An entropy bound for a polygonal well

A particle in the plane has H = −∇² + N² (ħ²/2m = 1), where N = max[3x + 3y, 3y − 3x, −2x, x − y, 2x − y]. Enclose its lowest energy E₀.

Bounds are rounded outwards (lower ones down, upper ones up). Percentage gaps come from the rounded numbers as printed.

Cut the polygon N ≤ 1 into triangles from the origin. The polygon's sides are
  3x + 3y = 1 from (4/9, −1/9) to (0, 1/3): area 2/27, |∇N|² = 18
  3y − 3x = 1 from (0, 1/3) to (−1/2, −1/6): area 1/12, |∇N|² = 18
  −2x = 1 from (−1/2, −1/6) to (−1/2, −3/2): area 1/3, |∇N|² = 4
  x − y = 1 from (−1/2, −3/2) to (0, −1): area 1/4, |∇N|² = 2
  2x − y = 1 from (0, −1) to (4/9, −1/9): area 2/9, |∇N|² = 5
So its area is A = 2/27 + 1/12 + 1/3 + 1/4 + 2/9 = 26/27, and |∇N|² has the mean μ = (4/3 + 3/2 + 4/3 + 1/2 + 10/9)/(26/27) = 6.

The logarithmic Sobolev inequality and Gibbs's principle give βE₀ ≥ 2 + ln(πβ/Z) for every β > 0, where Z = ∫exp(−βN²) = A/β. The best β makes the right side 2. The logarithmic Sobolev bound is E₀ ≥ 2√(π/A) = 2√(27π/26) = 3√78·√π/13 > 3.61.

The state exp(−aN²/2) has the energy μa + 1/a. The best width of the trial state gives E₀ ≤ 2√μ = 2√6 < 4.90.

So 3.61 ≤ E₀ ≤ 4.90, a gap of 26% of the upper bound. A grid gives about 4.02 (uncertified).